Exactly solvable pieces for the spin-1/2 Heisenberg model on the rectangular lattice, J = (1, 3/4)

Spins 1/2 sit on the infinite rectangular lattice (a square lattice of coupled chains). Its 2D cell has one site (A), and A(1,0) is A shifted by (1,0) cells. Each cell's two bonds form two symmetry classes:
class 1, J₁ = 1: A–A(1,0) (making chains)
class 2, J₂ = 3/4: A–A(0,1) (making chains)
H = Σ J Sᵢ·Sⱼ counts each bond once, with ħ = 1. Bound the ground-state energy per site, e.

Decimal bounds are rounded outwards (lower ones down, upper ones up). Gaps and percentages come from the printed numbers.

Let cₖ be the mean of ⟨S·S⟩ over class k. The classes have 1 and 1 bonds per site, so e = c₁ + (3/4)c₂. An operator inequality on a small piece, averaged over its symmetry copies, constrains c₁ and c₂ in any state. Minimizing e under such constraints gives a lower bound. A piece's sites are numbered as listed, and a sum of spins shares its letter with its quantum number.

Single bonds allow −3/4 ≤ c₁, c₂ ≤ 1/4, so e ≥ −21/16, with the optimum c = (−3/4, −3/4).

Stars.
(a) On the three-arm star {A, A(1,0), A(−1,0), A(0,1)}, K = S₂+S₃+S₄ and T = S₁+K give S₁·K = (1/2)T(T+1) − (1/2)K(K+1) − 3/8, with minimum −5/4 at (K, T) = (3/2, 1) (next −3/4 at (1/2, 0), then 1/4 at (1/2, 1)). Its bonds 1–2, 1–3 (class 1) and 1–4 (class 2) give 2c₁ + c₂ ≥ −5/4, which the last optimum's −9/4 violates.
(b) On the four-arm star {A, A(1,0), A(−1,0), A(0,1), A(0,−1)}, K = S₂+S₃+S₄+S₅ and T = S₁+K give S₁·K = (1/2)T(T+1) − (1/2)K(K+1) − 3/8, with minimum −3/2 at (K, T) = (2, 3/2) (next −1 at (1, 1/2), then 0 at (0, 1/2)). Its bonds 1–2, 1–3 (class 1) and 1–4, 1–5 (class 2) give 2c₁ + 2c₂ ≥ −3/2, which the last optimum's −3 violates.
By (a) and (b), e = (1/4)(2c₁ + c₂) + (1/4)(2c₁ + 2c₂) ≥ −5/16 − 3/8 = −11/16, now at c = (−1/2, −1/4).

Complete multipartite pieces.
(c) On the square {A, A(1,1), A(1,0), A(0,1)} (opposite corners first), K = S₁+S₂, L = S₃+S₄ and T = K+L give K·L = (1/2)T(T+1) − (1/2)L(L+1) − (1/2)K(K+1), with minimum −2 at (K, L, T) = (1, 1, 0) (next −1 at (1, 1, 1)). Its bonds 1–3, 2–4 (class 1) and 1–4, 2–3 (class 2) give 2c₁ + 2c₂ ≥ −2, which the last optimum's −3/2 satisfies.
They gain nothing, as c = (−1/2, −1/4) still satisfies the one inequality kept for these pieces.

Trial states give upper bounds.
Put A up, reversing with each step along the first or second axis. Then 1 of 1 and 1 of 1 bonds are antiparallel, so c = (−1/4, −1/4) and e ≤ −7/16 = −0.4375.
On each antiparallel bond, with i up and j down, now apply exp(−2iθ SˣᵢSʸⱼ), and write s = sin θ, u = cos θ. These gates commute, and a partner of spin S shortens a site's mean spin by u^(2S). Summing 2S over a site's partners gives m = 4. With g = uᵐ⁻¹, a gated bond's ⟨S·S⟩ is multiplied by gᵢgⱼ + s(gᵢ + gⱼ):
  c₁ = −(1/4)u⁶ − (1/2)su³
  c₂ = −(1/4)u⁶ − (1/2)su³
At s = 0.27, c ≈ (−0.31972, −0.31972) and e ≤ −0.5595.

Each row keeps the pieces above it, except in the last column. Gaps run from the exact fractions above to the −0.5595 of the gated state, relative to its magnitude.
pieces added | inequalities kept for these pieces (the strongest for each left side) | e ≥ | gap | e ≥ from these and single bonds
single bonds | 4 | −1.3125 | 135% | −1.3125
stars | 5 | −0.6875 | 23% | −0.6875
complete multipartite pieces | 1 | −0.6875 | 23% | −0.9375
The last column also rests on:
  for complete multipartite pieces, e = (1/4)c₁ + (3/8)(2c₁ + 2c₂) ≥ −3/16 − 3/4 = −15/16
Of the inequalities kept in all rows together, three aren't printed above, as no bound in the table needs them.

So −0.6875 ≤ e ≤ −0.5595. The gated state leaves slack 0.2908 in (a) and 0.2211 in (b). Multiplied by 1/4 and 1/4, that is 57% and 43% of the gap of 0.1280. With e ≤ −0.5595, the inequalities above force c₁ ≤ 0.003.

Varying J₂ alone also uses:
  2c₁ ≥ −1, from equal weights on the two-arm star {A, A(1,0), A(−1,0)}
  c₁ + 2c₂ ≥ −5/4, from equal weights on the three-arm star {A, A(1,0), A(0,1), A(0,−1)}
The bound is then a broken line:
J₂ | optimal c | e ≥
0 to 1 | (−1/2, −1/4) | −1/2 − (1/4)J₂
1 to 2 | (−1/4, −1/2) | −1/4 − (1/2)J₂